Bounds on ground-state correlations in the extended Hubbard model on the tetragonal lattice at n = 1

Spin-½ electrons move on an infinite three-dimensional lattice. The bond vectors, in the lattice basis, are of two types:
  α (in the layers): (1,0,0), (0,1,0), with t = 1, V = 1
  β (between layers): (0,0,1), with t = 0.8, V = 0.8
Each site has six bonds.

  H = Σ_bonds [−t T_ij + V q_i q_j] + Σ_sites (U/2) q_i²,

with T_ij = Σ_σ (c†_iσ c_jσ + h.c.) and q_i = n_i − 1. Here U = 16. There is n = 1 electron per site, and e is the ground-state energy per site. What can be proved about ⟨q(000)²⟩ and ⟨q(000) q(010)⟩ and about other local means, in any ground state averaged over the translations and point symmetries of H? Sites are named by position, so 100 is the site at (1,0,0).

Bounds and proved ranges are rounded outwards (lower ends down, upper ends up). Percentages and ratios come from the printed numbers.

Averaging also over spin rotations and the particle–hole symmetry changes none of the means bounded here. The state's expectation values (moments) have the given density, and obey four more kinds of constraint. Minimizing and maximizing a mean over all symmetric moments that do so is a semidefinite program, whose dual certifies the range.

Positivity: ⟨O†O⟩ ≥ 0 for every O on one bond, and for all linear combinations of the following. Operators are taken from windows: those of radius 0 and 1, counted in bonds, around the sites 000 001 010 011 100 101 110 111 hold 8 and 32 sites. The largest supplies c_i; b_i. That of radius 0 supplies S_i; {n_i, n_i²}; c_i c_i; c†_i c_j; c_i c_j; q_i c_j; S_i c_j; c†_i c_j c_j; S_i S_j; S_i c_l. Here a pair i, j is a bond; l is two bonds from i; b_iσ = (2n_i,−σ − 1)c_iσ; S is the spin. Adjoints and all spin components are included. Positivity is also imposed for all O on the sites 000 001 010 011. These involve 494 moments and give e ≥ −0.557.

Energy: a ground state lies below every trial state. Uncorrelated sites, filled at random so as to minimize just the on-site terms, have energy 0. A Hartree–Fock state in a doubled cell (local spins up to 0.48, hardly any net spin) gives e ≤ −0.338. Separate rods holding 2/3 of the bonds, in matrix-product states of bond dimension 50, give e ≤ −0.265. So the moments' energy is held below −0.338.

Stationarity: ⟨[H, O]⟩ = 0 for every number-conserving O. A search among O of low degree gave no independent equations with no new moments.

Stability: the state is a ground state of H − μN for some chemical potential μ, so ⟨O†[H − μN, O]⟩ ≥ 0. This is imposed for linear combinations of one-site operators from the window of radius 0. Particle–hole symmetry allows μ = 0, so they may add or remove particles. For Hermitian O it is the sum rule ⟨[O, [H, O]]⟩ ≥ 0:
  O = q(000) gives 1.6⟨T(000,001)⟩ + 4⟨T(000,010)⟩ ≥ 0.

The table has the proved ranges as constraints are added, and then as some are weakened again.
constraints | ⟨q(000)²⟩ | ⟨q(000) q(010)⟩ | seconds
single bonds and energy | 0.000 to 0.799 | −0.799 to 0.208 | <0.1
positivity and energy | 0.010 to 0.174 | −0.095 to 0.024 | 5
+ stationarity | 0.010 to 0.174 | −0.095 to 0.024 | 5
+ stability | 0.010 to 0.174 | −0.095 to 0.024 | 5
no energy ceiling | 0.000 to 0.349 | −0.280 to 0.043 | 5
no energy ceiling and no stability | 0.000 to 1.000 | −1.000 to 1.000 | 3
For ⟨q(000)²⟩, stationarity leaves the range as it is. With no ceiling it is 2.1 times as wide, and there stability cuts 65% of the range. For ⟨q(000) q(010)⟩, stationarity leaves the range as it is. With no ceiling it is 2.7 times as wide, and there stability cuts 84% of the range.

With all constraints, and P_ij = c†_i↑ c†_i↓ c_j↓ c_j↑ + h.c., the proved ranges are these, beside uncertified values.
mean | bonds apart | proved range | best trial state
⟨q(000)²⟩ | 0 | 0.010 to 0.174 | 0.042
⟨T(000,010)⟩ | 1 | 0.106 to 0.640 | 0.250
⟨T(000,001)⟩ | 1 | −0.107 to 0.713 | 0.196
⟨S(000)·S(010)⟩ | 1 | −0.487 to 0.118 | −0.235
⟨S(000)·S(001)⟩ | 1 | −0.717 to 0.241 | −0.233
⟨S(000)·S(011)⟩ | 2 | −0.466 to 0.244 | 0.229
⟨S(000)·S(110)⟩ | 2 | −0.686 to 0.245 | 0.229
⟨q(000) q(010)⟩ | 1 | −0.095 to 0.024 | −0.008
⟨q(000) q(001)⟩ | 1 | −0.092 to 0.049 | −0.005
⟨q(000) q(011)⟩ | 2 | −0.082 to 0.095 | −0.00007
⟨q(000) q(110)⟩ | 2 | −0.093 to 0.106 | −0.0001
⟨P(000,010)⟩ | 1 | −0.027 to 0.063 | 0.008
⟨P(000,001)⟩ | 1 | −0.044 to 0.065 | 0.005

The sign of the spin correlation is left open for ⟨S(000)·S(010)⟩, ⟨S(000)·S(001)⟩, ⟨S(000)·S(011)⟩ and ⟨S(000)·S(110)⟩. The energy itself is known to 65% of the 0.338 gained over the uncorrelated sites: −0.557 ≤ e ≤ −0.338.